Freezing one spin at a time: a lower bound for a C₁₃H₁₃ cation with one hexagon in the Hubbard model

The neutral parent is C₁₃H₁₃, with the SMILES [CH2]C(C=C)=CC=Cc1ccccc1. Its 13 carbons, numbered in that order, have one π orbital each, and the 13 bonds are 1–2–3–4, 5–6–…–13, 2–5 and 8–13. The Hamiltonian is H = −t Σ hᵢⱼ + U Σ nᵢ↑nᵢ↓, where hᵢⱼ = Σσ (c†ᵢσ cⱼσ + h.c.) hops along a bond. Here t = 1 and U = 6, so energies are in units of t.

We bound E₀, the lowest energy of this finite lattice model with 12 π electrons, from below using only 13×13 matrices.

Bounds are rounded outwards (lower ones down, upper ones up), unless marked “about”. Gaps and percentages come from the printed numbers.

The Hückel levels are ±2.165, ±1.945, ±1.459, ±1 (twice), ±0.630 and 0, so 12 free electrons close a shell below a gap of 0.630. Minimizing the one-body part and the interaction separately gives about −16.40. From above, the best determinant found, which breaks spin symmetry with |n↑ − n↓| up to 0.95, gives −5.154 and a matrix-product state of bond dimension 200 gives E₀ ≤ −7.021, a correlation energy of 1.867.

Every multiplet has a state with six electrons of each spin. Write H = H↑ + H↓, where H↑ has the up spins' one-body terms and half of the interaction. The down electrons don't move in H↑ (a Falicov–Kimball model), so its minimum is found by freezing them on six atoms, raising those by 3, and filling the lowest six levels. H↓ has the same minimum. There are 1,716 patterns, in 1,044 symmetry classes, and all were bounded in interval arithmetic in 0.08 s. These are the lowest eight and the highest two. A bond is cut if just one of its ends holds a frozen electron.

frozen on | equivalent patterns | bonds cut | moving electrons there | energy ≥
{1, 3, 5, 7, 9, 13} | 1 | 11 | 0.63 | −4.2007
{1, 5, 7, 9, 11, 13} | 1 | 11 | 0.63 | −4.1976
{1, 3, 5, 7, 9, 11} | 2 | 11 | 0.63 | −4.1752
{1, 3, 5, 9, 11, 13} | 1 | 11 | 0.62 | −4.1416
{1, 3, 7, 9, 11, 13} | 1 | 11 | 0.62 | −4.1396
{4, 5, 7, 9, 11, 13} | 1 | 11 | 0.62 | −4.1274
{1, 4, 7, 9, 11, 13} | 1 | 10 | 0.59 | −4.1238
{1, 3, 5, 7, 10, 12} | 1 | 11 | 0.63 | −4.1175
{1, 2, 3, 4, 5, 6} | 1 | 1 | 0.86 | −2.5588
{8, 9, 10, 11, 12, 13} | 1 | 1 | 0.77 | −2.5489

With {1, 3, 5, 7, 9, 13} frozen, the filled levels are −1.586, −1.011, −0.800, −0.366, −0.303 and −0.135, and the next is 1.254. Before rounding, the filled levels add up to the table's first energy, so E₀ ≥ 2×(−4.2007) = −8.4014. That closes 85% of the distance from −16.40 to the upper bound and leaves 74% of the correlation energy.

Nothing yet makes the frozen and the moving electrons share one density, as the two spins do at Sᶻ = 0 in any multiplet. Adding Σ wᵢ(nᵢ↑ − nᵢ↓) to H↑ and subtracting it from H↓ leaves H unchanged, and keeps the halves mirror images. A moving electron now pays wᵢ and a frozen one −wᵢ. The table gives mean densities per spin and atom for the pattern above, each rounded on its own, and tuned values of w, with w₁ = 0.

equivalent atoms | frozen | moving | trial state | w
1 | 1 | 0.06 | 0.48 | 0
2 | 0 | 0.84 | 0.47 | 0.18
3 | 1 | 0.12 | 0.49 | 0.1
4 | 0 | 0.93 | 0.49 | 0.01
5 | 1 | 0.11 | 0.44 | 0.08
6 | 0 | 0.88 | 0.45 | 0.1
7 | 1 | 0.11 | 0.42 | 0.08
8 | 0 | 0.82 | 0.43 | 0.17
9, 13 | 1 | 0.11 | 0.46 | 0.1
10, 12 | 0 | 0.72 | 0.47 | 0.12
11 | 0 | 0.48 | 0.46 | 0.12

lowest patterns now | bonds cut | filled levels' sum ≥ | Σw over the pattern | energy ≥
{1, 3, 5, 7, 9, 11} | 11 | −3.5194 | 0.48 | −3.9994
{2, 3, 8, 9, 11, 12} | 8 | −3.2065 | 0.79 | −3.9965
{1, 5, 7, 9, 11, 13} | 11 | −3.5133 | 0.48 | −3.9933
{2, 4, 8, 9, 11, 12} | 9 | −3.2929 | 0.7 | −3.9929
{1, 3, 5, 7, 9, 13} | 11 | −3.5328 | 0.46 | −3.9928
{1, 2, 4, 6, 10, 12} | 9 | −3.4627 | 0.53 | −3.9927

So E₀ ≥ 2×(−3.9994) = −7.9988, and the gap shrinks by 29%, to 52% of the correlation energy. For other U and electron numbers N the same steps give:

U | N | a lowest pattern at w = 0 | bonds cut | E₀ ≥ | with tuned w | E₀ ≤ (determinant)
−4 | 12 | {2, 4, 6, 8, 10, 12} | 13 | −32.704 | −32.405 | −30.061
0.5 | 12 | {1, 5, 7, 9, 11, 13} | 11 | −15.217 | −15.089 | −14.999
2 | 12 | {1, 5, 7, 9, 11, 13} | 11 | −12.404 | −12.044 | −10.829
4 | 12 | {1, 5, 7, 9, 11, 13} | 11 | −9.953 | −9.515 | −6.909
8 | 12 | {1, 3, 5, 7, 9, 13} | 11 | −7.358 | −7.027 | −4.222
16 | 12 | {1, 3, 4, 5, 10, 12} | 8 | −5.544 | −5.267 | −2.927
6 | 10 | {1, 3, 4, 5, 7} | 6 | −10.938 | −10.068 | −6.839
6 | 14 | {2, 4, 6, 8, 10, 11, 12} | 11 | −2.402 | −1.999 | 0.846